Bottom of the lowest band, from local energies, in a body-centred tetragonal lattice with space group I4̄c2

A particle in the infinite continuum has H = −∇² + V, where

V = −0.5 C₁ + 0.8 C₂
C₁ = cos 2x sin 2z − cos 2y sin 2z
C₂ = sin 2x sin y cos z − sin x sin 2y cos z

The coordinates are the phases bᵢ·r of the conventional cell's reciprocal basis, so ∇² = ∂x² + ∂y² + 0.25∂z², with energies in units of ħ²b₁²/2m. Reciprocal vectors G = (h, j, l) have integer entries with h + j + l even, and |G|² = h² + j² + 0.25l². Bound the least energy E₀, which is measured from V's mean.

Bounds are rounded outwards (lower ones down, upper ones up). Percentages come from the printed numbers.

Term by term V ≥ −(0.5×2 + 0.8×2) = −2.6, and subdividing the cell proves V ≥ v = −1.36. To improve on E₀ ≥ −1.36, write H = (∇ + ∇S)†·(∇ + ∇S) + ε, with S real and periodic. Here ε = V + ∇²S − |∇S|² is the local energy of exp(−S). The first term is nonnegative and annihilates exp(−S), so min ε ≤ E₀ ≤ max ε (Barta).

Build S from C₁ and C₂. Each symmetrized wave C below has −∇²C = tC, so its coefficient in ∇Cᵢ·∇Cⱼ is that in CᵢCⱼ times (tᵢ + tⱼ − t)/2.

wave | t | size at most
C₁ | 5 | 2
C₂ | 5.25 | 2
C₃ = cos 2z | 1 | 1
C₄ = cos x cos y | 2 | 1
C₅ = cos x cos y cos 2z | 3 | 1
C₆ = cos 2x + cos 2y | 4 | 2
C₇ = cos 4z | 4 | 1
C₈ = cos 2x cos 2z + cos 2y cos 2z | 5 | 2
C₉ = sin 2x sin y sin z + sin x sin 2y sin z | 5.25 | 2
C₁₀ = sin 2x sin y sin 3z + sin x sin 2y sin 3z | 7.25 | 2
C₁₁ = cos 2x cos 2y | 8 | 1
C₁₂ = cos 3x cos y + cos x cos 3y | 10 | 2
C₁₃ = cos 3x cos y cos 2z + cos x cos 3y cos 2z | 11 | 2
C₁₄ = cos 2x cos 2y cos 4z | 12 | 1
C₁₅ = sin 3x sin 2y sin z + sin 2x sin 3y sin z | 13.25 | 2
C₁₆ = sin 3x sin 2y sin 3z + sin 2x sin 3y sin 3z | 15.25 | 2
C₁₇ = cos 4x + cos 4y | 16 | 2
C₁₈ = cos 4x cos 2z + cos 4y cos 2z | 17 | 2
C₁₉ = sin 4x sin y sin z + sin x sin 4y sin z | 17.25 | 2
C₂₀ = cos 3x cos 3y | 18 | 1
C₂₁ = cos 3x cos 3y cos 2z | 19 | 1
C₂₂ = sin 4x sin y sin 3z + sin x sin 4y sin 3z | 19.25 | 2
C₂₃ = cos 4x cos 2y + cos 2x cos 4y | 20 | 2
C₂₄ = cos 4x cos 4z + cos 4y cos 4z | 20 | 2
C₂₅ = cos 4x cos 2y cos 2z + cos 2x cos 4y cos 2z | 21 | 2

C₁² = 1/2 − (1/2) C₇ − C₁₁ + C₁₄ + (1/4) C₁₇ − (1/4) C₂₄, so |∇C₁|² = 5/2 − (3/2) C₇ − C₁₁ − C₁₄ − (3/4) C₁₇ + (5/4) C₂₄
C₁C₂ = (1/4) C₉ + (1/4) C₁₀ − (1/4) C₁₅ − (1/4) C₁₆ + (1/4) C₁₉ + (1/4) C₂₂, so ∇C₁·∇C₂ = (5/8) C₉ + (3/8) C₁₀ + (3/8) C₁₅ + (5/8) C₁₆ − (7/8) C₁₉ − (9/8) C₂₂
C₂² = 1/4 + (1/4) C₃ − (1/4) C₄ − (1/4) C₅ − (1/8) C₆ − (1/8) C₈ + (1/4) C₁₂ + (1/4) C₁₃ − (1/8) C₁₇ − (1/8) C₁₈ − (1/4) C₂₀ − (1/4) C₂₁ + (1/8) C₂₃ + (1/8) C₂₅, so |∇C₂|² = 21/16 + (19/16) C₃ − (17/16) C₄ − (15/16) C₅ − (13/32) C₆ − (11/32) C₈ + (1/16) C₁₂ − (1/16) C₁₃ + (11/32) C₁₇ + (13/32) C₁₈ + (15/16) C₂₀ + (17/16) C₂₁ − (19/32) C₂₃ − (21/32) C₂₅

For S = s₁C₁ + s₂C₂, ε has mean −2.5 s₁² − 1.3125 s₂², and its terms include C₁ times −0.5 − 5 s₁ and C₂ times 0.8 − 5.25 s₂.

The coefficients −0.1 and 16/105 would make ∇²S cancel V. Tuned for a term-by-term estimate, S = −0.1 C₁ + 0.15 C₂ gives
ε = −0.05453125 + 0.0125 C₂ − 0.02671875 C₃ + 0.02390625 C₄ + 0.02109375 C₅ + 0.009140625 C₆ + 0.015 C₇ + 0.007734375 C₈ + 0.01875 C₉ + 0.01125 C₁₀ + 0.01 C₁₁ − 0.00140625 C₁₂ + 0.00140625 C₁₃ + 0.01 C₁₄ + 0.01125 C₁₅ + 0.01875 C₁₆ − 0.000234375 C₁₇ − 0.009140625 C₁₈ − 0.02625 C₁₉ − 0.02109375 C₂₀ − 0.02390625 C₂₁ − 0.03375 C₂₂ + 0.013359375 C₂₃ − 0.0125 C₂₄ + 0.014765625 C₂₅.
The waves add up to at most 0.55610 in size, so E₀ ≥ −0.6107.

Tuned for the true minimum, S = −0.091 C₁ + 0.14 C₂ gives
ε = −0.0464275 − 0.045 C₁ + 0.065 C₂ − 0.023275 C₃ + 0.020825 C₄ + 0.018375 C₅ + 0.0079625 C₆ + 0.0124215 C₇ + 0.0067375 C₈ + 0.015925 C₉ + 0.009555 C₁₀ + 0.008281 C₁₁ − 0.001225 C₁₂ + 0.001225 C₁₃ + 0.008281 C₁₄ + 0.009555 C₁₅ + 0.015925 C₁₆ − 0.00052675 C₁₇ − 0.0079625 C₁₈ − 0.022295 C₁₉ − 0.018375 C₂₀ − 0.020825 C₂₁ − 0.028665 C₂₂ + 0.0116375 C₂₃ − 0.01035125 C₂₄ + 0.0128625 C₂₅.
Subdivision proves −0.2010 ≤ ε ≤ 0.116 everywhere.

Since min ε is concave in S, it can be maximized numerically, and then proved by subdivision. The listed waves join S in order of their terms' sizes in the last ε above. The shortfall is measured from the upper end of −0.056068 ≤ E₀ ≤ −0.056067, which Ritz's method and a Schur complement give in 482 fully symmetric functions (the ground state is positive, so it has that symmetry).

waves in S | rounded coefficients of C₁, C₂ | E₀ ≥ | relative shortfall | time
C₁ and C₂ | −0.090, 0.14 | −0.2010 | 258% | 0.2 s
+ C₁₉, C₂₂ | −0.097, 0.14 | −0.1723 | 207% | 0.2 s
+ C₉, C₁₆, C₂₅ | −0.097, 0.15 | −0.1449 | 158% | 4.4 s
+ C₃, C₄, C₂₁, C₂₃, C₂₄ | −0.099, 0.15 | −0.0998 | 78% | 0.7 s
+ C₅, C₆, C₇, C₈, C₁₀, C₁₁, C₁₂, C₁₃, C₁₄, C₁₅, C₁₇, C₁₈, C₂₀ | −0.099, 0.15 | −0.0648 | 16% | 0.8 s

Second-order perturbation theory gives −0.5²×(1/2)/5 − 0.8²×(1/4)/5.25 ≈ −0.055476, which is provably too high, by about 1.1% of |E₀|.

Scale V by λ, and compare the first row's bound and relative shortfall with those of the Schur complement on the 10 functions of least t, which lowers λV among the rest to a floor proved afresh for each λ. Barta's bounds use the unrounded coefficients.

λ | E₀ at most | floor of λV | rounded coefficients in S | Barta | Schur
0.25 | −0.003469641 | −0.34 | −0.025, 0.038 | −0.01364 (293%) | −0.003469689 (0.0014%)
1 | −0.056067 | −1.36 | −0.090, 0.14 | −0.2010 (258%) | −0.056121 (0.096%)
4 | −0.970 | −5.43 | −0.26, 0.42 | −2.069 (113%) | −1.068 (10%)
16 | −10.8 | −21.8 | −0.60, 0.97 | −13.6 (26%) | −18.1 (68%)

Barta's bound is the higher only at λ = 16.